Ground state of 7 particles with the Yukawa repulsion exp(−3r)/r in a hard-walled disc

7 identical classical particles are confined to the disc ρ ≤ 1 in 2 dimensions. Each of the 21 pairs adds v = exp(−3r)/r, with r the straight-line distance. Enclose the lowest energy E₀ over all configurations.

Bounds, including the cost of any other n, are rounded outwards (lower ones down, upper ones up). Gaps come from the printed bounds.

The tangent in r² at r = 1.53 gives v ≥ 0.025183 − 0.0079232r² (rounded outwards). All points lie in a ball of squared radius 1, so Σ_pairs r² ≤ 49, and E₀ ≥ 0.140. A regular 7-gon at ρ = 1 has the distances 0.868, 1.564, 1.95. Unrounded, they give v = 0.0853, 0.00587, 0.00148, so E₀ ≤ 0.6486.

The best of 600 numerical descents (6 mirror lines), with its particles grouped by ρ, and with distances and energies from the unrounded positions:
particles | ρ | azimuths φ (°) | nearest r | Σv within
1 | 0 | – | 1 | 0
6 | 1 | 0 60 120 180 240 300 | 1 | 0.3216241
Pairs between rows add 0.2987224. The total, verified and rounded up, gives E₀ ≤ 0.620347.

Let K(x, x′) = Σ_m K_m(ρ, ρ′) cos m(φ − φ′). If each K_m is a positive semidefinite form in a few functions of ρ, then Σ_ij K, with i = j included, is a sum of squares. Subtracting it and sharing the one-body terms among the pairs gives E₀ ≥ 21 min [v − 2K(x, x′) + W(x) + W(x′)] with W = −K(x, x)/6. With functions adapted to the trial configuration above, a semidefinite program picks K at sampled positions, and the minimum is then bounded rigorously on small cells that cover all positions. Its dual, the relaxed optimum, is a pair distribution that no configuration need have. The table gives its (uncertified) particle count and mean ρ in zones cut midway between the rows above, omitting zones with under 0.01 and merging neighbours whose means nearly coincide. Gaps are relative to 7a|v′(a)| = 1.39, with a = 1.00 the median nearest distance.
functions for m = 0, 1, … | relaxed optimum | lower bound | gap | seconds
2 1 1 | 7 at 1 | 0.334 | 21% | 4.6
3 2 1 1 | 7 at 1 | 0.509 | 8.0% | 4.8
4 3 2 2 1 1 | 0.92 at ≈0, 6.08 at 1 | 0.619855 | 0.035% | 5.0
5 4 3 3 2 2 2 1 1 | 0.93 at ≈0, 6.07 at 1 | 0.620116 | 0.017% | 4.7
7 5 5 4 4 4 3 3 2 2 2 1 1 1 | 1 at ≈0, 6 at 1 | 0.620278 | 0.0050% | 5.0

A harmonic costs nothing on a thin ring where its own sum vanishes. On the trial's largest row, the unrounded angles give Σ_ij cos m(φ − φ′) = 0, 0, 0, 0, 0, 36, 0, 0, 0, 0, 0, 36, 0 for m = 1 to 13. Most of the best kernel's gap of 6.9×10⁻⁵ is lost in passing from sampled positions to whole cells.

The number n of particles with ρ < 0.5 is 1 in the trial and 1 in the best kernel's relaxed optimum. Once n is fixed, pairs with two, one or no particles there can have separate minima. For n = 1 a new kernel gives 6 × 0.043774664 + 15 × 0.023842659 ≥ 0.620287. One more kernel is made for n = 0 and one for n = 2 to 7 together (17 s in all), and each n takes the best bound from any kernel, the earlier ones included:
n | E, at least
0 | 0.648490
1 | 0.620287
2 | 0.887281
3 | 1.109919
4 to 7 | 1.285068
Every ground state thus has n = 1, and any other n costs at least 0.028 more. In all, 0.620287 ≤ E₀ ≤ 0.620347, a gap of 0.0043% against the tangent's 35%.